A two-dimensional donor in a disc with a magnetic field and a Neumann wall: Temple and Lehmann bounds

In effective atomic units, H = ½(−i∇ + A)² − 2/r acts in the 2D continuum region r < 3, with ∂ψ/∂r = 0 at r = 3. The vector potential A_φ = ½r describes a uniform field B = 1. States go as e^(imφ). Enclose E, the lowest level with m = −2. Levels are counted within that sector.

Bounds, including intermediate ones, are rounded outwards (lower ones down, upper ones up). Gaps and percentages come from the printed numbers.

If E < ρ ≤ E₂, the second level, then (H − E)(H − ρ) ≥ 0. That gives Temple's E ≥ ⟨H⟩ − variance/(ρ − ⟨H⟩) whenever ⟨H⟩ < ρ. Here ½(m/r + A_φ)² = 2/r² − 1 + 0.125r². A polynomial with one node whose local energy Hψ/ψ is proved to exceed 0.61 shows that E₂ does too. Rounding down, take ρ = 0.6.

Put r = 3x and write the radial function as r² f(x). On 0 < x < 1,
  Hf = [−4x f″ − 20f′ − (48 + 72x − 81x³)f]/(72x).
The measure is x⁵ dx, and f needs f′(1) = −2f(1). The first three basis functions are
  f₁ = 3 − 2x,  Hf₁ = −(13/9)/x − 5/3 + 2x + (27/8)x² − (9/4)x³
  f₂ = 4x − 3x²,  Hf₂ = −(10/9)/x − 2/3 − 2x + 3x² + (9/2)x³ − (27/8)x⁴
  f₃ = 5x² − 4x³,  Hf₃ = −10/3 + (4/3)x − (7/3)x² + 4x³ + (45/8)x⁴ − (9/2)x⁵
i, j | ⟨fᵢ, fⱼ⟩ | ⟨fᵢ, Hfⱼ⟩ | ⟨Hfᵢ, Hfⱼ⟩
1, 1 | 2/7 | −293/1728 | 635351/3991680
1, 2 | 43/168 | −3251/23760 | 15197857/103783680
2, 2 | 7/30 | −35359/332640 | 1041941/7413120
1, 3 | 83/360 | −1691/15120 | 14459089/103783680
2, 3 | 211/990 | −358139/4324320 | 7321187/51891840
3, 3 | 13/66 | −7843/131040 | 1571329/10378368

Alone, f₁ has ⟨H⟩ = −2051/3456 ≈ −0.5935 and variance 0.2049. Subtracting 0.2049/1.194 ≈ 0.1716 gives E ≥ −0.766.
The 2×2 secular equation ε² − 0.0928611ε − 0.603953 ≈ 0 has roots −0.73209 and 0.82497 (rounded up), so E ≤ −0.73209. Lehmann's vector, which maximizes the Temple bound, is near
  f = 3f₁ − 2f₂ = 9 − 14x + 6x²,
  Hf = −(19/9)/x − 11/3 + 10x + (33/8)x² − (63/4)x³ + (27/4)x⁴,
with ⟨H⟩ ≈ −0.71380 and variance 0.03852. Subtracting 0.03852/1.314 ≈ 0.02932 gives E ≥ −0.7432.
The 3×3 secular equation ε³ − 3.66833ε² − 0.934129ε + 1.72885 ≈ 0 has roots −0.74099, 0.61489 and 3.7945 (rounded up), so E ≤ −0.74099. Lehmann's vector is near
  f = 4f₁ − 4f₂ + f₃ = 12 − 24x + 17x² − 4x³,
  Hf = −(4/3)/x − 22/3 + (52/3)x − (5/6)x² − 23x³ + (153/8)x⁴ − (9/2)x⁵,
with ⟨H⟩ ≈ −0.7263 and variance 0.02027. Subtracting 0.02027/1.326 ≈ 0.0153 gives E ≥ −0.7416.

More polynomials close the gap, which is given relative to Δ = E₂ − E ≈ 1.35:
functions | Ritz upper | Temple with Ritz's vector | Lehmann lower | gap/Δ | seconds
1 | −0.59 | −0.77 | −0.77 | 0.13 | 0.001
2 | −0.7320 | −0.7602 | −0.7419 | 0.0073 | 0.003
3 | −0.74099 | −0.74178 | −0.74149 | 3.7e-4 | 0.003
4 | −0.741077 | −0.741149 | −0.741112 | 2.6e-5 | 0.004
6 | −0.74108305 | −0.74108324 | −0.74108321 | 1.2e-7 | 0.009
8 | −0.741083057387 | −0.741083057419 | −0.741083057413 | 1.9e-11 | 0.01

At ρ = 0.6, raising the lower bound from −0.74149 to −0.741083057413 closes 81% of the 3-function gap.

The sector's lowest level of H + g/r is concave in g, with slope ⟨1/r⟩. Local-energy bounds put it above −0.68799 at g = 0.1, above −0.79474 at g = −0.1 and below −0.74108 at g = 0. The two chords give 0.5309 ≤ ⟨1/r⟩ ≤ 0.5366.